A four-state model of the N1–N3 spin correlation in formamidinium, bounded by hand

Formamidinium, CH₅N₂⁺, is the planar all-trans zigzag NH₂–CH–NH₂, numbered 1 to 3 in that order. Its chain bonds lie in the yz plane at ±30° to +y, with the even atoms towards +z, and all its angles are 120°. Its bonds, and their symmetric copies, are N1–C2 = 1.32, N–H = 1.01 and C–H = 1.09 Å. Take the Coulomb Hamiltonian Ĥ of 4 π electrons (20 more are frozen) in 3 orbitals: π₁² π₂² of Hartree–Fock (RHF) in cc-pVDZ, and the virtual π combination closest to the STO-3G space. A is the N1–N3 spin correlation, the scalar product of the π spins on the two atoms. Atomic orbitals are the valence STO-3G functions, projected on the active orbitals and Löwdin-orthogonalized.

Keep only the RHF determinant Φ and the normalized parts π₁² → π₃² of ĤΦ, π₁ → π₃ of AΦ and π₂² → π₃² of ĤΦ. In that order, rounding defines a finite model. With rows separated by semicolons, the energy above Φ's, in 0.01 Eh, is
H = [0, 10, 0, 8; 10, 100, −10, 16; 0, −10, 56, −15; 8, 16, −15, 88],
and A = −0.0426 + 0.01B, with
B = [0, −8, 8, 13; −8, −12, 17, 25; 8, 17, −12, −25; 13, 25, −25, −33].
Enclose ⟨B⟩ in the lowest eigenvector ψ of H, whose eigenvalue is E₀. Bounds are rounded outwards.

The bounds on s² and 2sΔ, and the second proof's energy U, are rounded up before they are used. Widths and the percentage come from the printed numbers.

Without its first row and column, H has Gershgorin discs that start at 100 − 10 − 16 = 74, 56 − 10 − 15 = 31 and 88 − 16 − 15 = 57. By interlacing, its second eigenvalue is at least β = 31. The discs of B give −96 ≤ B ≤ 38. A trial vector with mean energy U and variance σ² is within an angle of ψ whose sine s obeys s² ≤ σ²/(σ² + (β − U)²). If B has mean b and variance Δ² in it, splitting ψ along and across it gives b − 2sΔ − s²(b + 96) ≤ ⟨B⟩ ≤ b + 2sΔ + s²(38 − b).

Φ itself has U = b = 0, σ² = 10² + 8² = 164 and Δ² = 8² + 8² + 13² = 297. So s² ≤ 164/(164 + 31²) ≈ 0.146, 2sΔ ≤ 13.2, and ⟨B⟩ lies in [−28, 19].

First-order perturbation theory gives (1, −10/100, 0/56, −8/88), and 20 times that rounds to v = (20, −2, 0, −2). Then v·v = 408, Hv = (−36, −32, 50, −48) and Bv = (−10, −186, 176, 276), so U = −560/408 ≈ −1.3725, σ² = 7124/408 − U² ≈ 15.577, b = −380/408 ≈ −0.931 and Δ² = 141848/408 − b² ≈ 346.8. So s² ≤ 15.577/(15.577 + 32.373²) ≈ 0.0147, 2sΔ ≤ 4.52, and ⟨B⟩ lies in [−7, 5].

Correcting each entry but the first by its residual over H_ii − U gives (20, −2 + 34.7/101.4, −50/57.4, −2 + 50.7/89.4), and 5 times that rounds to v = (100, −8, −4, −7). Then v·v = 10129, Hv = (−136, 128, −39, 116) and Bv = (−59, −947, 887, 1431), so U = −15280/10129 ≈ −1.50854, σ² = 49857/10129 − U² ≈ 2.6465, b = −11889/10129 ≈ −1.174 and Δ² = 3734820/10129 − b² ≈ 367.3. So s² ≤ 2.6465/(2.6465 + 32.509²) ≈ 0.00250, 2sΔ ≤ 1.92, and ⟨B⟩ lies in [−3.4, 0.9].

A second proof needs no gap. If H + λB − L is positive, its mean in ψ gives λ⟨B⟩ ≥ L − E₀ ≥ L − U, with U = −1.508 from the last v. Each L is just under the lowest eigenvalue of H + λB, found numerically, at the best of 12 round λ of each sign. For λ = 0.05 and L = −1.606 that matrix is [1.606, 9.6, 0.4, 8.65; 9.6, 101.006, −9.15, 17.25; 0.4, −9.15, 57.006, −16.25; 8.65, 17.25, −16.25, 87.956]. Eliminating from the last row up, exactly but shown rounded, leaves [0.7553, 7.9036, 1.9981; 7.9036, 97.6229, −5.963; 1.9981, −5.963, 54.0038], then [0.6814, 8.1242; 8.1242, 96.9645], and finally 0.6814 − 8.1242²/96.9645 ≈ 0.0007. All pivots are positive, so ⟨B⟩ ≥ (−1.606 + 1.508)/0.05 = −1.96.

For λ = −0.05 and L = −1.485 that matrix is [1.485, 10.4, −0.4, 7.35; 10.4, 102.085, −10.85, 14.75; −0.4, −10.85, 58.085, −13.75; 7.35, 14.75, −13.75, 91.135]. Eliminating from the last row up, exactly but shown rounded, leaves [0.8922, 9.2104, 0.7089; 9.2104, 99.6977, −8.6246; 0.7089, −8.6246, 56.0105], then [0.8833, 9.3196; 9.3196, 98.3697], and finally 0.8833 − 9.3196²/98.3697 ≈ 0.0003. All pivots are positive, so ⟨B⟩ ≤ (−1.485 + 1.508)/(−0.05) = −0.46.

The second proof's interval is 2.9 times narrower than the first proof's best. Together they put ⟨B⟩ in [−1.96, −0.46], and this model's ⟨A⟩ in [−0.0622, −0.0472]. Diagonalization (uncertified) gives E₀ = −1.531, a second eigenvalue of 50.0 against β = 31, and ⟨B⟩ = −1.192, of whose size the width is 126%. With all ¹A₁ states of these orbitals, ⟨A⟩ would be −0.055; the bounds cover neither the truncation nor the rounding.